Moment hierarchy for the mixed-field Ising antiferromagnet on a 1/4-depleted square lattice, J = (1, 1), g = 0.6, h = 1

Spins 1/2 with Pauli matrices X, Y, Z sit on an infinite square lattice with 1/4 of its sites removed. Its 2D cell has three sites (A1, A2, B), and A2(1,0) is A2 shifted by (1,0) cells. Each cell's four bonds form two symmetry classes:
class 1, J₁ = 1: A1–A2, A1–A2(1,0) (making chains)
class 2, J₂ = 1: A1–B(0,−1), A2–B (making three-site paths)
H = Σ J ZᵢZⱼ − h Σ Xᵢ − g Σ Zᵢ counts each bond once, with g = 0.6 and h = 1. Bound the ground-state energy per site, e.

Bounds and proved ranges are rounded outwards (lower ends down, upper ends up). Gaps and percentages come from the printed numbers.

Let z₁, z₂ be the means of ⟨ZZ⟩ over each class, x(A), x(B) those of ⟨X⟩ over each letter's sites and m(A), m(B) those of ⟨Z⟩ over each letter's sites. Then e = (2/3)z₁ + (2/3)z₂ − (2/3)x(A) − (1/3)x(B) − 0.4 m(A) − 0.2 m(B). Squares give a first bound. Products are symmetrized, so that anticommuting strings cancel, and a string outside H is bounded by ±1.
Call A1 site 0 and A2, A2(1,0), B(0,−1) sites 1 to 3, with T₁ = Z₀Z₁+Z₀Z₂, T₂ = Z₀Z₃, T₃ = X₀ and T₄ = Z₀. For V = −1.67 − 0.49 T₁ − 0.35 T₂ + T₃ + 0.28 T₄,
  0 ≤ V² = 2.7889 + 1.6366 T₁ + 1.169 T₂ − 3.34 T₃ − 0.9352 T₄ + 0.2401 T₁² + 0.343 T₁T₂ − 0.98 T₁T₃ − 0.2744 T₁T₄ + 0.1225 T₂² − 0.7 T₂T₃ − 0.196 T₂T₄ + T₃² + 0.56 T₃T₄ + 0.0784 T₄².
On average T₁ = 2z₁, T₂ = z₂, T₃ = x(A), T₄ = m(A), T₁² ≤ 4, T₁T₂ ≤ 2, T₁T₃ = 0, T₁T₄ = 2m(A), T₂² = 1, T₂T₃ = 0, T₂T₄ = m(B), T₃² = 1, T₃T₄ = 0 and T₄² = 1, so 3.2732 z₁ + 1.169 z₂ − 3.34 x(A) − 1.484 m(A) − 0.196 m(B) ≥ −5.6362.
Call B site 0 and A2, A1(0,1) sites 1 to 2, with T₁ = Z₀Z₁+Z₀Z₂, T₂ = X₀ and T₃ = Z₀. For V = −1.69 − 0.66 T₁ + T₂ + 0.44 T₃,
  0 ≤ V² = 2.8561 + 2.2308 T₁ − 3.38 T₂ − 1.4872 T₃ + 0.4356 T₁² − 1.32 T₁T₂ − 0.5808 T₁T₃ + T₂² + 0.88 T₂T₃ + 0.1936 T₃².
On average T₁ = 2z₂, T₂ = x(B), T₃ = m(B), T₁² ≤ 4, T₁T₂ = 0, T₁T₃ = 2m(A), T₂² = 1, T₂T₃ = 0 and T₃² = 1, so 4.4616 z₂ − 3.38 x(B) − 1.1616 m(A) − 1.4872 m(B) ≥ −5.7921.
Multiplying by 0.1996 and 0.09713 and adding gives e ≥ −1.68758 + R, with the remainder R = 0.01334 z₁ − 0.00003 z₂ − 0.000003 x(A) − 0.00504 x(B) + 0.00904 m(A) − 0.01643 m(B) (rounded away from zero). Since z₁ ≥ −1, z₂ ≤ 1, x(A) ≤ 1, x(B) ≤ 1, m(A) ≥ −1 and m(B) ≤ 1, R ≥ −0.04389. So e ≥ −1.7315.

Any state bounds e from above. These repeat a unit along the given cell vectors, perhaps with commuting or disjoint gates on top, so that interval arithmetic can evaluate them on the infinite lattice.
optimized unit | repeated by | e ≤
six unentangled spins | (1,2) (1,0) | −1.5365
six spins with 8 commuting gates exp(−iθSᶻSᶻ), one a bond, in local axes | (1,2) (1,0) | −1.5408
one 13-site and one 11-site cluster | (2,2) (2,−2) | −1.5400
one 13-site and one 11-site cluster joined by six 4-site gates | (2,2) (2,−2) | −1.5411

The matrix ⟨P†Q⟩ over any list of operators is positive semidefinite in every state. A ground state averaged over symmetries keeps its energy, so entries can be equated under translations and 4 point operations, and many vanish or coincide by spin symmetries and time reversal. Optimizing over the remaining entries, or moments, is a semidefinite program, whose dual certificate is verified in interval arithmetic. Lists are centred on A1 and B, with 1 included, and reach is the sum of an operator's sites' distances from the centre, in bonds. For example, with A1, A2, B(0,−1), A2(1,0) as sites 0 to 3, the matrix's real part includes
P \ Q | Z₀ | Z₁ | Z₂ | Z₃ | iY₀
Z₀ | 1 | z₁ | z₂ | z₁ | x(A)
Z₁ | z₁ | 1 | ⟨Z₁Z₂⟩ | ⟨Z₁Z₃⟩ | 0
Z₂ | z₂ | ⟨Z₁Z₂⟩ | 1 | ⟨Z₁Z₂⟩ | 0
Z₃ | z₁ | ⟨Z₁Z₃⟩ | ⟨Z₁Z₂⟩ | 1 | 0
iY₀ | x(A) | 0 | 0 | 0 | 1

rung | operators added (how many at each centre) | moments | e ≥ | relative gap to −1.5411 | seconds
1 | X, Y, Z to reach 1 (12+9); H's own bond strings to reach 1 (3+2) | 33 | −1.5999 | 3.8% | <0.1
2 | X, Y, Z to reach 2 (27+21); H's own bond strings to reach 5 (16+14) | 170 | −1.5737 | 2.1% | <0.1
3 | other Pauli strings on bonds to reach 1 (24+16) | 333 | −1.5520 | 0.71% | 0.2
4 | products of spins two steps apart to reach 2 (72+45) | 874 | −1.5466 | 0.36% | 1
5 | three-spin products to reach 2 (81+27) | 1102 | −1.5452 | 0.27% | 3
6 | X, Y, Z to reach 3 (51+45); other Pauli strings on bonds to reach 3 (64+48); three-spin products to reach 3 (216+135) | 4270 | −1.5427 | 0.10% | 41
Three-spin products live on connected triples.

Starting from rung 5's −1.5452, each group of operators is either dropped or extended by one shell, and the extensions' gains were used to choose rung 6:
operators | e ≥ if dropped | next reach (how many) | moments | e ≥ if extended
X, Y, Z | −1.5454 | 3 (51+45) | 2126 | −1.5439
H's own bond strings | −1.5459 | 7 (30+26) | 1700 | −1.5452
other Pauli strings on bonds | −1.5454 | 3 (64+48) | 2202 | −1.5441
products of spins two steps apart | −1.5473 | not run | – | –
three-spin products | −1.5466 | 3 (216+135) | 2892 | −1.5436
Dropping products of spins two steps apart costs most, 0.0021 or 51% of that rung's gap. Of the extensions that were run, that of three-spin products gains most, 0.0016 or 39% of that rung's gap. Adding other Pauli strings on bonds gained 0.0217 at first, but only 0.0002 of that is lost by dropping them now.

Rung 6 raises the −1.7315 worked out above to −1.5427, with a separate certificate that isn't printed. So −1.5427 ≤ e ≤ −1.5411. Diagonalizing 12 sites with periods (2,0) (1,2) gives an uncertified −1.5414. Minimizing and maximizing a mean under rung 5 and e ≤ −1.5411 bounds it too.
symmetry-averaged mean | rung 6, uncertified | best trial state | proved range
z₁ | −0.853 | −0.858 | −0.897 to −0.785
z₂ | −0.788 | −0.793 | −0.843 to −0.711
x(A) | 0.381 | 0.372 | not run
x(B) | 0.516 | 0.510 | not run
m(A) | 0.022 | 0.022 | not run
m(B) | 0.070 | 0.069 | 0.010 to 0.141
ZZ on A1–B (2 steps) | 0.777 | not run | 0.694 to 0.837
ZZ on A1–A1(1,0) (2 steps) | 0.846 | not run | 0.770 to 0.895
ZZ on A1–A1(0,1) (3 steps) | −0.845 | not run | −0.896 to −0.771
ZZ on A1–B(1,−1) (3 steps) | −0.773 | not run | not run
ZZ on A1–A2(1,1) (4 steps) | 0.846 | not run | not run

At other values of g, rung 5 and a state with commuting gates, its repeating unit and angles chosen afresh for each row, give these bounds, beside some of the rung's uncertified means:
g | e ≥ | e ≤ | relative gap | m(A) | m(B) | ZZ on A1–B
0 | −1.5339 | −1.5302 | 0.24% | 0.00 | 0.00 | 0.80
0.2 | −1.5351 | −1.5313 | 0.25% | 0.01 | 0.02 | 0.80
0.4 | −1.5388 | −1.5348 | 0.26% | 0.02 | 0.04 | 0.79
0.8 | −1.5548 | −1.5498 | 0.32% | 0.03 | 0.10 | 0.74
1 | −1.5684 | −1.5624 | 0.38% | 0.05 | 0.15 | 0.71
1.4 | −1.6115 | −1.6024 | 0.57% | 0.08 | 0.27 | 0.59